Ground state of 24 particles with the Coulomb repulsion 1/r in a hard-walled disc

24 identical classical particles are confined to the disc ρ ≤ 1 in 2 dimensions. Each of the 276 pairs adds v = 1/r, with r the straight-line distance. Enclose the lowest energy E₀ over all configurations.

Bounds, including the cost of any other n, are rounded outwards (lower ones down, upper ones up). Gaps come from the printed bounds.

The tangent in r² at r = 1.44 gives v ≥ 1.0416 − 0.16745r² (rounded outwards). All points lie in a ball of squared radius 1, so Σ_pairs r² ≤ 576, and E₀ ≥ 191. A regular 24-gon at ρ = 1 has the distances 0.261, 0.518, 0.765, 1, 1.218, 1.414, 1.587, 1.732, 1.848, 1.932, 1.983, 2. Unrounded, they give v = 3.83, 1.93, 1.31, 1.00, 0.821, 0.707, 0.630, 0.577, 0.541, 0.518, 0.504, 0.500, so E₀ ≤ 302.9.

The best of 600 numerical descents (4 mirror lines), with its particles grouped by ρ, and with distances and energies from the unrounded positions:
particles | ρ | azimuths φ (°) | nearest r | Σv within
4 | 0.425 | 45 135 225 315 | 0.584 | 9.006
20 | 1 | 0 18 36 54 72 90 108 126 144 162 180 198 216 234 252 270 288 306 324 342 | 0.312 | 198.694
Pairs between rows add 84.028. The total, verified and rounded up, gives E₀ ≤ 291.728.

Let K(x, x′) = Σ_m K_m(ρ, ρ′) cos m(φ − φ′). If each K_m is a positive semidefinite form in a few functions of ρ, then Σ_ij K, with i = j included, is a sum of squares. Subtracting it and sharing the one-body terms among the pairs gives E₀ ≥ 276 min [v − 2K(x, x′) + W(x) + W(x′)] with W = −K(x, x)/23. With functions adapted to the trial configuration above, a semidefinite program picks K at sampled positions, and the minimum is then bounded rigorously on small cells that cover all positions. Its dual, the relaxed optimum, is a pair distribution that no configuration need have. The table gives its (uncertified) particle count and mean ρ in zones cut midway between the rows above. Gaps are relative to 24a|v′(a)| = 76.9, with a = 0.312 the median nearest distance.
functions for m = 0, 1, … | relaxed optimum | lower bound | gap | seconds
3 2 2 1 1 | 0.01 at 0.35, 23.99 at 1 | 255.0 | 48% | 4.0
4 3 2 2 2 1 1 1 | 1.89 at 0.29, 22.11 at 1 | 278.1 | 18% | 4.5
6 4 4 3 3 3 2 2 1 1 1 1 | 3.23 at 0.38, 20.77 at 1 | 288.82 | 3.8% | 5.8
8 6 6 5 5 4 4 4 3 3 2 2 2 1 1 1 1 1 | 4.07 at 0.43, 19.93 at 1 | 291.628 | 0.13% | 7.8
10 9 8 8 7 7 6 6 5 5 5 4 4 3 3 3 2 2 2 1 1 1 1 1 1 | 4.12 at 0.43, 19.88 at 1 | 291.679 | 0.064% | 9.3

A harmonic costs nothing on a thin ring where its own sum vanishes. On the trial's largest row, the unrounded angles give Σ_ij cos m(φ − φ′) = 0, 0, 0, 0.01, 0, 0, 0, 3×10⁻⁵, 0, 0, 0, 0.0001, 0, 0 for m = 1 to 14. Most of the best kernel's gap of 0.049 is lost in passing from sampled positions to whole cells.

The number n of particles with ρ < 0.71875 is 4 in the trial and 4.12 in the best kernel's relaxed optimum. Once n is fixed, pairs with two, one or no particles there can have separate minima. For n = 4 a new kernel gives 6 × 0.975738 + 80 × 1.058398 + 190 × 1.058755 ≥ 291.689. One more kernel is made for n = 0 to 3 together and one for n = 5 to 24 together (27 s in all), and each n takes the best bound from any kernel, the earlier ones included:
n | E, at least
0 to 1 | 294.555
2 | 293.690
3 | 292.447
4 | 291.689
5 | 291.985
6 | 292.717
7 to 24 | 293.486
Every ground state thus has n = 4, and any other n costs at least 0.25 more. In all, 291.689 ≤ E₀ ≤ 291.728, a gap of 0.051% against the tangent's 131%.